Handy–Bessis bounds for the triple well x⁸ + 0.1x⁶ − 2x⁴ + 0.25x²

A particle on the whole line has H = ½p² + V, with V = x⁸ + 0.1x⁶ − 2x⁴ + 0.25x² and ħ = m = 1. V has local minima of −0.669 at x ≈ ±0.964; a local minimum of 0 at x = 0; local maxima of 0.00785 at x ≈ ±0.251. Bound the lowest level, E₀.

Bounds, including derived ones, are rounded outwards (lower ones down, upper ones up). Widths come from the printed numbers.

The lowest state has no node, so μₜ = ∫xᵗψ dx are the moments of a positive measure. For a test function h, (H − E)h = R with
  R = −0.5h″ + (x⁸ + 0.1x⁶ − 2x⁴ + 0.25x² − E)h.
At E = E₀, ∫Rψ dx = 0. Taking h = xᵗ for even t gives
  μₜ₊₈ + 0.1μₜ₊₆ − 2μₜ₊₄ + 0.25μₜ₊₂ − Eμₜ − 0.5t(t − 1)μₜ₋₂ = 0
With μ₀ = 1, in terms of E, μ₂, μ₄ and μ₆,
  μ₈ = E − 0.25μ₂ + 2μ₄ − 0.1μ₆
  μ₁₀ = 1 − 0.1E + 0.025μ₂ + Eμ₂ − 0.45μ₄ + 2.01μ₆
  μ₁₂ = (−200 + 4020E + 10995μ₂ − 200Eμ₂ + 8090μ₄ + 2000Eμ₄ − 1302μ₆)/2000
  μ₁₄ = (40200 − 13020E − 8745μ₂ + 40200Eμ₂ + 263910μ₄ − 2000Eμ₄ + 82202μ₆ + 20000Eμ₆)/20000
  μ₁₆ = (−130200 + 822020E + 200000E² + 2206495μ₂ − 180200Eμ₂ + 1376590μ₄ + 802000Eμ₄ + 5156898μ₆ − 40000Eμ₆)/200000

Their Hankel matrix must be positive. For instance,
  μ₄μ₈ − μ₆² = Eμ₄ − 0.25μ₂μ₄ + 2μ₄² − 0.1μ₄μ₆ − μ₆² ≥ 0
  μ₆μ₁₀ − μ₈² = (−80E² + 40Eμ₂ − 320Eμ₄ + 80μ₆ + 8Eμ₆ − 5μ₂² + 80μ₂μ₄ − 2μ₂μ₆ + 80Eμ₂μ₆ − 320μ₄² − 4μ₄μ₆ + 160μ₆²)/80 ≥ 0
Where that fails, some h has R > 0, which the integral above forbids at E₀. At E = 0.2,
  h = x⁶ − 3.5x⁴ − 4x² + 18
  h″ = 30x⁴ − 42x² − 8
  R = x¹⁴ − 3.4x¹² − 6.35x¹⁰ + 24.85x⁸ + 8.725x⁶ − 51.3x⁴ + 26.3x² + 0.4
R is positive, with minimum 0.081 at x ≈ ±0.964. As h > 0 too, the local energy E + R/h exceeds E, and E₀ > 0.2 (Barta).
At E = 0.9,
  h = x⁶ − 20x⁴ + 130x² − 160
  h″ = 30x⁴ − 240x² + 260
  R = x¹⁴ − 19.9x¹² + 126x¹⁰ − 106.75x⁸ − 281.9x⁶ + 355.5x⁴ − 37x² + 14
R is positive, with minimum 13 at x ≈ ±1.20. Here h changes sign at x ≈ ±1.26. Kept only where h < 0, so that hR < 0, the test function is a trial state of energy below E, so E₀ < 0.9.
The table has the best bounds found as more moments are used, each with an exactly checked h. Diagonalization guides the search for E. The interval's width is relative to the first excitation energy, E₁ − E₀ ≈ 1.47.

moments up to | largest parity block | E₀ | width | seconds
x⁸ | 3 | ≥ −0.68 | — | 0.01
x¹⁰ | 3 | ≥ −0.68 | — | 0.01
x¹² | 4 | ≥ −0.41 | — | 0.02
x¹⁴ | 4 | [0.22, 0.73] | 0.35 | 0.02
x¹⁶ | 5 | [0.26, 0.61] | 0.24 | 0.02
x²⁰ | 6 | [0.383, 0.449] | 0.045 | 0.03
x²⁴ | 7 | [0.407, 0.4199] | 0.0088 | 0.03
x²⁸ | 8 | [0.4149, 0.4179] | 0.0020 | 0.04
x³² | 9 | [0.41504, 0.41563] | 4.0×10⁻⁴ | 0.05
x⁴⁰ | 11 | [0.415525, 0.415544] | 1.3×10⁻⁵ | 0.07

Any positive factor may multiply both the measure and the test function, which changes the recursion. With moments up to x²⁰, and factors scaled to the diagonalized state's size:

factor | E₀ | width
exp(−0.3x²) | [0.36, 0.440] | 0.054
exp(−0.8x²) | [0.374, 0.429] | 0.037
exp(−2x²) | [0.399, 0.456] | 0.039
exp(−0.2x⁴) | [0.403, 0.4185] | 0.011
exp(−0.5x⁴) | [0.4140, 0.425] | 0.0075
exp(−1.3x⁴) | ≤ 0.52 | —

With the factor exp(−0.5x⁴),
  R = −0.5h″ + 2x³h′ + (x⁸ − 1.9x⁶ − 2x⁴ + 3.25x² − E)h
  μₜ₊₈ − 1.9μₜ₊₆ − 2μₜ₊₄ + 0.25(8t + 13)μₜ₊₂ − Eμₜ − 0.5t(t − 1)μₜ₋₂ = 0
At E = 0.38,
  h = x⁸ − 10x⁶ + 29x⁴ − 24x² + 62
  h′ = 8x⁷ − 60x⁵ + 116x³ − 48x
  h″ = 56x⁶ − 300x⁴ + 348x² − 48
  R = x¹⁶ − 11.9x¹⁴ + 46x¹² − 39.85x¹⁰ − 103.28x⁸ + 232.25x⁶ − 159.02x⁴ + 36.62x² + 0.44
R is positive, with minimum 0.44 at x = 0. Also h > 0, so E₀ > 0.38.
At E = 0.47,
  h = x⁶ − 3.4x⁴ + 3x² − 8.2
  h′ = 6x⁵ − 13.6x³ + 6x
  h″ = 30x⁴ − 40.8x² + 6
  R = x¹⁴ − 5.3x¹² + 7.46x¹⁰ + 8.15x⁸ − 29.14x⁶ + 24.748x⁴ − 7.66x² + 0.854
R is positive, with minimum 0.068 at x ≈ ±0.509. Here h changes sign at x ≈ ±1.80, so E₀ < 0.47.

moments up to | E₀ with this factor | width | seconds
x⁸ | ≥ −1.25 | — | 0.02
x¹⁰ | [−0.14, 0.99] | 0.77 | 0.02
x¹² | [0.21, 0.99] | 0.53 | 0.02
x¹⁴ | [0.21, 0.458] | 0.17 | 0.02
x¹⁶ | [0.393, 0.458] | 0.044 | 0.02
x²⁰ | [0.4140, 0.425] | 0.0075 | 0.03
x²⁴ | [0.41533, 0.41595] | 4.2×10⁻⁴ | 0.03
x²⁸ | [0.4155347, 0.415574] | 2.7×10⁻⁵ | 0.04
x³² | [0.4155370, 0.4155404] | 2.3×10⁻⁶ | 0.05
x⁴⁰ | [0.41553777, 0.41553779] | 1.4×10⁻⁸ | 0.08

Let E* be the lowest level for odd states. With test functions x exp(−0.5x⁴) h,
  R = −0.5h″ + (2x³ − x⁻¹)h′ + (x⁸ − 1.9x⁶ − 2x⁴ + 5.25x² − E)h
  μₜ₊₈ − 1.9μₜ₊₆ − 2μₜ₊₄ + 0.25(8t + 21)μₜ₊₂ − Eμₜ − 0.5t(t + 1)μₜ₋₂ = 0
  μ₈ = E − 5.25μ₂ + 2μ₄ + 1.9μ₆
  μ₁₀ = 3 + 1.9E − 9.975μ₂ + Eμ₂ − 5.45μ₄ + 5.61μ₆
  μ₁₂ = (11400 + 11220E − 38905μ₂ + 3800Eμ₂ − 12710μ₄ + 2000Eμ₄ + 2418μ₆)/2000
At E = 1.8,
  h = x⁸ − 7x⁶ + 17x⁴ − 18.6x² + 30
  h′ = 8x⁷ − 42x⁵ + 68x³ − 37.2x
  h″ = 56x⁶ − 210x⁴ + 204x² − 37.2
  R = x¹⁶ − 8.9x¹⁴ + 28.3x¹² − 15.65x¹⁰ − 91.21x⁸ + 182.05x⁶ − 115.65x⁴ + 20.98x² + 1.8
R is positive, with minimum 0.13 at x ≈ ±0.769. Also h > 0, so E* > 1.8.
At E = 2,
  h = x⁶ − 3.7x⁴ + 5.3x² − 11
  h′ = 6x⁵ − 14.8x³ + 10.6x
  h″ = 30x⁴ − 44.4x² + 10.6
  R = x¹⁴ − 5.6x¹² + 10.33x¹⁰ + 3.58x⁸ − 40.725x⁶ + 57.425x⁴ − 31.35x² + 6.1
R is positive, with minimum 0.15 at x ≈ ±0.722. Here h changes sign at x ≈ ±1.77, so E* < 2.
Moments up to x⁴⁰ put E* in [1.88370562, 1.88370565], and E* − E₀ in [1.46816783, 1.46816788].